Bottom of the lowest band, from local energies, in a square lattice with plane group p4mm

A particle in the infinite continuum has H = −∇² + V, where

V = −2 C₁
C₁ = cos 2x cos y + cos x cos 2y

Lengths are in units of a/2π and energies of (2πħ/a)²/2m, for a square of side a. Reciprocal vectors G = (h, j) have integer entries, and |G|² = h² + j². Bound the least energy E₀, which is measured from V's mean.

Bounds are rounded outwards (lower ones down, upper ones up). Percentages come from the printed numbers.

Term by term, V ≥ v = −(2×2) = −4. To improve on E₀ ≥ −4, write H = (∇ + ∇S)†·(∇ + ∇S) + ε, with S real and periodic. Here ε = V + ∇²S − |∇S|² is the local energy of exp(−S). The first term is nonnegative and annihilates exp(−S), so min ε ≤ E₀ ≤ max ε (Barta).

Build S from C₁. Each symmetrized wave C below has −∇²C = tC, so its coefficient in ∇Cᵢ·∇Cⱼ is that in CᵢCⱼ times (tᵢ + tⱼ − t)/2.

wave | t | size at most
C₁ | 5 | 2
C₂ = cos x cos y | 2 | 1
C₃ = cos 2x + cos 2y | 4 | 2
C₄ = cos 3x cos y + cos x cos 3y | 10 | 2
C₅ = cos 4x + cos 4y | 16 | 2
C₆ = cos 3x cos 3y | 18 | 1
C₇ = cos 4x cos 2y + cos 2x cos 4y | 20 | 2

C₁² = 1/2 + (1/2) C₂ + (1/4) C₃ + (1/2) C₄ + (1/4) C₅ + (1/2) C₆ + (1/4) C₇, so |∇C₁|² = 5/2 + 2 C₂ + (3/4) C₃ − (3/4) C₅ − 2 C₆ − (5/4) C₇

For S = s₁C₁, ε has mean −2.5 s₁², and its terms include C₁ times −2 − 5 s₁.

The coefficient −0.4 would make ∇²S cancel V. Taking just that, S = −0.4 C₁ gives
ε = −0.4 − 0.32 C₂ − 0.12 C₃ + 0.12 C₅ + 0.32 C₆ + 0.2 C₇.
The waves add up to at most 1.5200 in size, so E₀ ≥ −1.920.

Tuned for the true minimum, S = −0.34 C₁ gives
ε = −0.289 − 0.3 C₁ − 0.2312 C₂ − 0.0867 C₃ + 0.0867 C₅ + 0.2312 C₆ + 0.1445 C₇.
Subdivision proves −1.072 ≤ ε ≤ 0.61 everywhere.

Since min ε is concave in S, it can be maximized numerically, and then proved by subdivision. The listed waves join S in order of their terms' sizes in the last ε above. The shortfall is measured from the upper end of −0.4515 ≤ E₀ ≤ −0.4514, which Ritz's method and a Schur complement give in 506 fully symmetric functions (the ground state is positive, so it has that symmetry).

waves in S | rounded coefficient of C₁ | E₀ ≥ | relative shortfall | time
C₁ | −0.33 | −1.072 | 137% | 32 ms
+ C₂, C₇ | −0.36 | −0.768 | 70% | 23 ms
+ C₃, C₄, C₅, C₆ | −0.37 | −0.678 | 50% | 73 ms
+ 7 more from the previous row's ε | −0.37 | −0.538 | 19% | 0.1 s
+ 14 more from the previous row's ε | −0.37 | −0.463 | 2.6% | 1.0 s

The dual of the first row minimizes the energy over densities subject only to the uncertainty relation ⟨−∇²⟩ ≥ (25/4) ⟨C₁⟩²/⟨5/2 + 2 C₂ + (3/4) C₃ − (3/4) C₅ − 2 C₆ − (5/4) C₇⟩. These means are uncertified:

mean of | relaxed density | ground state
C₁ | 0.92 | 0.55
−∇² | 0.77 | 0.65

Second-order perturbation theory gives −2²×(1/2)/5 ≈ −0.4000, which is provably too high, by about 11% of |E₀|.